Five neutrons in the 0j15/2 shell with J = 0 and J = 14 pairing: bounds on the lowest I = 5/2 level

Five neutrons occupy one j = 15/2 orbit, a finite basis of 16 states. In MeV,
H = −n₀ − n₁₄,
where n_J counts the pairs of angular momentum J = 0, 2, …, 14. Bound E, the lowest of the six levels with total spin I = 5/2.

Bounds are rounded outwards (lower ones down, upper ones up), and the certificate's collected terms down. Gaps and percentages come from the printed numbers.

⟨H⟩ depends only on the mean n_J ≥ 0, so minimizing it under any conditions that every state obeys bounds E from below. There are 5·4/2 = 10 pairs, so E ≥ 10·(−1) = −10. Written as a sum over pairs, I² fixes X = 6 n₂ + 20 n₄ + 42 n₆ + 72 n₈ + 110 n₁₀ + 156 n₁₂ + 210 n₁₄ at I(I + 1) + 5·3·j(j + 1) = 35/4 + 3825/4 = 965. These sum rules still give −10.00, at n₀ = 227/42 and n₁₄ = 193/42.

The square of the rank-k multipole operator (k = 2, …, 15) can't be negative. Recoupled into pairs, it is G_k = 5 + 2 Σ R_k(J) n_J ≥ 0, with R_k(J) = −16{15/2 15/2 J; 15/2 15/2 k} (a 6j symbol). With v particles unpaired (the seniority), the quasi-spin Casimir gives n₀ = (5 − v)(13 − v)/32. The levels divide into 1 with v = 3 and 5 with v = 5, so n₀ ≤ 5/8.

Of these 15 inequalities the minimum violates eight. Each step imposes the violated one that raises the bound most. Only the closest runners-up are named, and bounds come from the unrounded minima.
1. Imposing n₀ ≤ 5/8 gives E ≥ −5.08, at n₀ = 5/8, n₂ ≈ 4.92 and n₁₄ ≈ 4.45. In its place, G₁₅ (which was −5.8) would give −6.04, G₅ (which was −9.9) would give −6.19 and G₃ (which was −8.4) would give −6.53.
2. G₃ = 5 − (881790 n₀ + 642694 n₂ + 194470 n₄ − 236642 n₆ − 400722 n₈ − 164970 n₁₀ + 294294 n₁₂ + 248430 n₁₄)/440895 is −5.93 there. Imposing G₃ ≥ 0 gives E ≥ −4.62, at n₀ = 5/8, n₄ ≈ 4.49, n₆ ≈ 0.893 and n₁₄ ≈ 3.99. In its place, G₁₅ (which was −3.0) would give −4.80 and G₅ (which was −3.9) would give −4.90.
3. G₆ = 5 + (125970 n₀ + 21242 n₂ − 55590 n₄ + 4802 n₆ + 39882 n₈ − 36270 n₁₀ + 16354 n₁₂ − 38870 n₁₄)/62985 is −0.11 there. Imposing G₆ ≥ 0 gives E ≥ −4.62, at n₀ = 5/8, n₂ ≈ 0.0496, n₄ ≈ 4.39, n₆ ≈ 0.944 and n₁₄ ≈ 3.99.
Now all 15 hold. For a certificate, subtract the conditions with rounded multipliers, collect terms, and give all 10 pairs the lowest coefficient:
H ≥ H − 1.014 (5/8 − n₀) − 0.09714 G₃ − 0.02093 G₆ + 0.00523 (X − 965)
≥ −6.2711 + 0.1664 n₀ + 0.1659 n₂ + 0.1659 n₄ + 0.1659 n₆ + 0.2750 n₈ + 0.5510 n₁₀ + 0.8752 n₁₂ + 0.1659 n₁₄
≥ −6.2711 + 10·0.1659 ≥ −4.62.
Leaving out one group at a time, the linear program falls to −5.69 without seniority, to −5.08 without the odd-rank G_k and by just 0.002 (before rounding) without the even-rank G_k.

Trial states in this sector bound E from above. The one of seniority 3, with n_J ≈ 0.63, 0.32, 0.45, 1.95, 2.09, 1.38, 1.84, 1.35, gives E ≤ −1.97. One of greatest G₂, with n_J ≈ 0.01, 1.03, 1.56, 1.57, 1.23, 1.19, 1.35, 2.06, gives E ≤ −2.06. The best I = 5/2 vector in 184 determinants (80 ms), with n_J ≈ 0.43, 0.22, 0.88, 2.41, 1.32, 1.97, 0.88, 1.88, gives E ≤ −2.31. The best vector's excess of 2.31 MeV over −4.62 comes from the certificate's terms (multiplier times value in the unrounded state), led by 0.3851·1.97 for n₁₀ (33%), 0.7093·0.884 for n₁₂ (27%), 0.09714·5.00 for G₃ (21%), 1.014·0.190 for (5/8 − n₀) (8%) and 0.1091·1.32 for n₈ (6%).

For O of the form a†a†a† (T1) or a†a†a (T2), the three-body terms of O†O + OO† ≥ 0 cancel, which leaves 40 matrix conditions on the n_J, of size ≤ 8. Step 3 violates 17, above all T2 at rank 19/2. That one implies 68 n₀ + 144 n₂ − 57 n₄ + 36 n₆ + 64 n₈ − 2 n₁₀ + 48 n₁₂ − 7 n₁₄ ≥ 0, where step 3 has −195, and this cut alone gives −4.59. With all 40, a minimum (uncertified) has n_J ≈ 0.63, 0.73, 2.40, 1.42, 0.99, 0.00, 0.43, 3.41.
conditions | E ≥ | gap | time
sum rules | −10.00 | 769% | <1 ms
linear program | −4.62 | 231% | 1 ms
+ T1 | −4.62 | 231% | 20 ms
+ T2 | −4.04 | 173% | 40 ms
Gaps to the upper bound are shares of the 1 MeV spread of the pair energies. So −4.04 ≤ E ≤ −2.31 MeV, with the lower bound from the T2 row, whose own certificate isn't printed.

Nearby spins have these numbers of levels, two lower bounds and upper bound.
I | levels | linear program | + T1, T2 | E ≤
1/2 | 2 | −3.94 | −3.39 | −1.97
3/2 | 4 | −4.59 | −4.02 | −2.50
5/2 | 6 | −4.62 | −4.04 | −2.31
7/2 | 8 | −4.65 | −4.05 | −2.79
9/2 | 9 | −4.70 | −4.08 | −2.84
11/2 | 11 | −4.76 | −4.11 | −3.38
13/2 | 11 | −4.83 | −4.14 | −3.71
15/2 | 13 | −5.71 | −4.82 | −4.11
A further trial vector, of unrestricted spin, puts the ground state at or below −5.25. Run on all 27 possible spins, listed or not, the linear program leaves I = 15/2, 23/2, 25/2, 27/2, 29/2, 31/2, 33/2, 35/2, 37/2, 39/2, 41/2, 43/2, 45/2, 47/2, 49/2, 51/2 or 55/2 for it, the least bound among the rest being −5.20 at I = 21/2. Adding T1 and T2 proves that I = 55/2, the least bound among the rest being −5.20 at I = 21/2, where only the linear program was run.